Two-mode Dicke model of 4 + 1 qubits with a diamagnetic term

Qubits with Pauli matrices X, Y, Z form groups of N = 4 and 1, and Σₛ sums over group s. They couple to two untruncated modes through q = a + a†, q′ = b + b† and yₛ = ΣₛXᵢ/√Nₛ. In units of a's quantum,
H = a†a + b†b + 0.75Σ₁Zᵢ + 2Σ₂Zᵢ + 0.1q² + 0.4qy₁ + 0.5qy₂ − 0.6q′y₁ + 0.5q′y₂.
Enclose the ground energy E over all spin sectors, and ⟨q²⟩.

Bounds are rounded outwards (lower ones down, upper ones up), and product states' energies are rounded up. Gaps come from the printed numbers.

With |A|² = A†A, a†a = |a − a†|²/4 + q²/4 − 1/2, so the commuting coordinates x = (q, q′, y₁, y₂) have the potential xᵀKx/4, with K = [1.4, 0, 0.8, 1; 0, 1, −1.2, 1; 0.8, −1.2, 0, 0; 1, 1, 0, 0]. The qubits' splittings are Δ = 1.5, 4. If each group were an oscillator (Holstein–Primakoff), the squared frequencies would be the eigenvalues of diag(1, 1, 1.5, 4)(K + diag(0, 0, 1.5, 4)), so z⁴ − 20.65z³ + 70.08z² − 30.446z − 10.944 = 0 and z ≈ −0.230, 0.814, 3.54, 16.5. A negative root means that ⟨X⟩ = 0 is unstable at large N, so there is no estimate. A product state with ⟨X⟩ = 0.683, −0.338, and each mode in its best Gaussian state, gives E ≤ −5.061. Ritz's method on 4960 permutation-symmetric states about ⟨X⟩ = 0 gives E ≤ −5.356, a gain of C ≈ 0.295.

From below, subtract |A|²/4 for one operator A on each mode and each qubit, as if the ground state were a Gaussian in x.
For a: A = (a − a†) + 1.075q + 0.029q′ + 0.389y₁ + 0.208y₂. Its commutator leaves (1.075 − 1)/2 = 0.0375.
For b: A = (b − b†) + 0.029q + 0.677q′ − 0.728y₁ + 0.231y₂. Its commutator leaves (0.677 − 1)/2 = −0.1615.
For a qubit of group 1: A = −icY + 1.454(X − y₁/√4) + (0.327q − 0.611q′ + 1.194y₁ + 0.015y₂)/√4. Its own X has the weight 1.454 + (1.194 − 1.454)/4 = 1.389, so c = 1.5/1.389 ≈ 1.0799 makes the commutator supply 0.75Z. In the sum over the group, Σ(X − y/√N)² = N − y² and its cross terms cancel, so the group costs 4(c² + 1.454²)/4 ≤ 3.281.
For the single qubit: A = −icY + 0.365q + 0.405q′ + 0.032y₁ + 2.089y₂, with c = 4/2.089. Adding 2.113²(y₂² − 1)/4 = 0 makes its cost (c² + 2.113²)/4 ≤ 2.033.
Let W's rows be the linear forms in x that end each A. What is left of K is
K + diag(0, 0, 1.454², 2.113²) − WᵀW = [0.00338, 0.001164, 0.000819, 0.002311; 0.001164, 0.003484, −0.001851, 0.000701; 0.000819, −0.001851, 0.006151, 0.002498; 0.002311, 0.000701, 0.002498, 0.003998].
That is positive semidefinite, with the nonzero pivots 0.0034, 0.0031, 0.0045, 0.0016, so E ≥ 0.0375 − 0.1615 − 3.281 − 2.033 = −5.438.

With more digits, and with parts of W left out:
restriction | lower bound | gap/C | time
no x in the modes' A (adiabatic) | −6.153 | 2.7 | 10 ms
W diagonal | −7.051 | 5.7 | 10 ms
no q or q′ in the qubits' A | −6.014 | 2.2 | 10 ms
no y in the modes' A | −5.617 | 0.88 | 10 ms
no restriction | −5.432 | 0.26 | 10 ms

Re-optimized squares give H + 0.05q² ≥ −5.374 and H − 0.05q² ≥ −5.501. Subtracting E ≤ −5.356 and dividing shows −0.36 ≤ ⟨q²⟩ ≤ 2.9 in the ground state, where a's vacuum has 1. The lower end is trivial.

With one thing changed, and C taken afresh in each row:
change | product state's ⟨X⟩ | its energy | oscillator estimate | E | gap/C
mode–qubit couplings × 0.25 | 0, 0 | −4.908392 | −4.926596 | [−4.926546, −4.926515] | 0.0017
× 0.5 | 0, 0 | −4.90839 | −4.98675 | [−4.98566, −4.98501] | 0.0085
× 0.75 | 0, 0 | −4.9083 | −5.1212 | [−5.1085, −5.1021] | 0.033
× 1.5 | 0.952, −0.827 | −7.592 | unstable | [−7.910, −7.663] | 3.5
× 2 | 0.985, −0.944 | −12.314 | unstable | [−12.558, −12.338] | 9.2
each N × 4 | 0.683, −0.338 | −20.518 | unstable | [−20.911, −20.732] | 0.84
each N × 20 | 0.683, −0.338 | −102.960 | unstable | [−103.358, −103.157] | 1.0